Rydberg blockade on a 13-site fragment of the face-centred cubic lattice, at detuning Δ = 0

Among 13 atoms, the blockaded pairs are 1–3, 1–5, 1–6, 1–9, 2–4, 2–6, 2–7, 2–10, 3–5, 3–8, 3–9, 4–7, 4–10, 4–11, 5–8, 5–9, 6–9, 6–10, 6–13, 7–10, 7–11, 9–12, 9–13, 10–12, 10–13, 12–13. No such pair may be doubly excited. In units of half the Rabi frequency, H = −Σ σˣᵢ − Δk on the allowed configurations, where k counts excited atoms and Δ = 0. Bound the lowest energy E₀.

Bounds, including those on Hψ/ψ, ⟨k⟩ and the cliques' levels, are rounded outwards (lower ones down, upper ones up). Widths come from the printed bounds.

Keeping the blockade only inside the cliques {1,6,9}, {2,4,7,10}, {3,5,8}, {11}, {12,13} enlarges the space, which can only lower the energy. Each clique is then a superatom whose drive grows as √size, with lowest level −√4 = −2, −√3 > −1.733, −√2 > −1.415 and −√1 = −1, so E₀ ≥ −2 − 2×1.733 − 1.415 − 1 = −7.881.

Off-diagonal elements are ≤ 0, so E₀ ≥ min Hψ/ψ for any ψ > 0 (Barta). The N(k) configurations with k excitations leave at most F(k) atoms free to be excited. Take ψ = 0.62ᵏ. Then Hψ/ψ (last column) is lowest for an excited set that leaves the most free:
k | N | such a set | its free atoms | F | −k/0.62 − 0.62F ≥
0 | 1 | {} | {1…13} | 13 | −8.06
1 | 13 | {8} | {1,2,4,6,7,9…13} | 10 | −7.82
2 | 52 | {1,8} | {2,4,7,10,11,12,13} | 7 | −7.57
3 | 71 | {1,8,11} | {2,10,12,13} | 4 | −7.32
4 | 29 | {1,2,8,11} | {12,13} | 2 | −7.7
5 | 2 | {1,2,8,11,12} | {} | 0 | −8.07
So this ψ gives E₀ ≥ −8.07. From above, ψ = 0.55ᵏ weights the rows by N×0.3025ᵏ ≈ 1, 3.93, 4.76, 1.97, 0.243, 0.00507. The unrounded weights give ⟨k⟩ ≥ 1.708, so E₀ ≤ −(2/0.55)⟨k⟩ ≤ −6.21.

Now let ψ be any function of k. Barta gives E₀ ≥ −7.59 if every ratio r(k) = ψ(k+1)/ψ(k) has F(k)r(k) ≤ 7.59 − k/r(k−1). Rounding each down:
  r(0) = 7.59/13 → 0.583
  r(1) = (7.59 − 1/0.583)/10 → 0.587
  r(2) = (7.59 − 2/0.587)/7 → 0.597
  r(3) = (7.59 − 3/0.597)/4 → 0.641
  r(4) = (7.59 − 4/0.641)/2 → 0.674
and finally 7.59 − 5/0.674 ≈ 0.17 ≥ 0. This is a tridiagonal eigenproblem with squared off-diagonals (k+1)F(k) = 13, 20, 21, 16, 10. Rayleigh's upper bound replaces F(k) by its mean (k+1)N(k+1)/N(k), giving 13, 2²×52/13 ≈ 16.0, 3²×71/52 ≈ 12.3, 4²×29/71 ≈ 6.54, 5²×2/29 ≈ 1.72.

Or each excited atom brings its own factor:
atoms | neighbours | factor | true occupation ≈
8, 11 | 8: {3,5} | 0.76 | 0.29
12 | 12: {9,10,13} | 0.65 | 0.24
1, 2 | 1: {3,5,6,9} | 0.63 | 0.19
3, 4, 5, 7 | 3: {1,5,8,9} | 0.46 | 0.08
13 | 13: {6,9,10,12} | 0.63 | 0.14
6 | 6: {1,2,9,10,13} | 0.65 | 0.10
9, 10 | 9: {1,3,5,6,12,13} | 0.42 | 0.04
Of the 168 configurations, none is worse than the first of these three:
  {3,4,6,12} excited, none free: −2/0.46 − 2/0.65 ≥ −7.425
  {8,9,10,11} excited, none free: −2/0.76 − 2/0.42 ≥ −7.394
  {1,2,8,11,13} excited, none free: −3/0.63 − 2/0.76 ≥ −7.394
So E₀ ≥ −7.425, against −8.07 with one factor.

Barta's and Rayleigh's bounds, each optimized separately, with parameters counted after symmetry and widths relative to the 6.4197 that driving provably gains:
  ψ(k), from the two tridiagonal eigenvalues (5 parameters): [−7.5833, −6.2393], 21%
  a factor per excited atom (7 parameters): [−7.3984, −6.3914], 16%
  × a function of k (11 parameters): [−6.9322, −6.3987], 8.3%
  × a factor per free atom (17 parameters): [−6.5122, −6.4182], 1.5%
  × second-neighbour pair factors (24 parameters): [−6.4668, −6.4189], 0.75%
  eigenvector (all 168 configurations): [−6.4198, −6.4197]

Eigenvectors also give E₀ ≥ −5.9777 at Δ = −0.25 and −6.9138 at 0.25. By concavity in Δ, the ground state's ⟨k⟩ lies between 4(6.4197 − 5.9777) = 1.768 and 4(6.9138 − 6.4197) = 1.9764.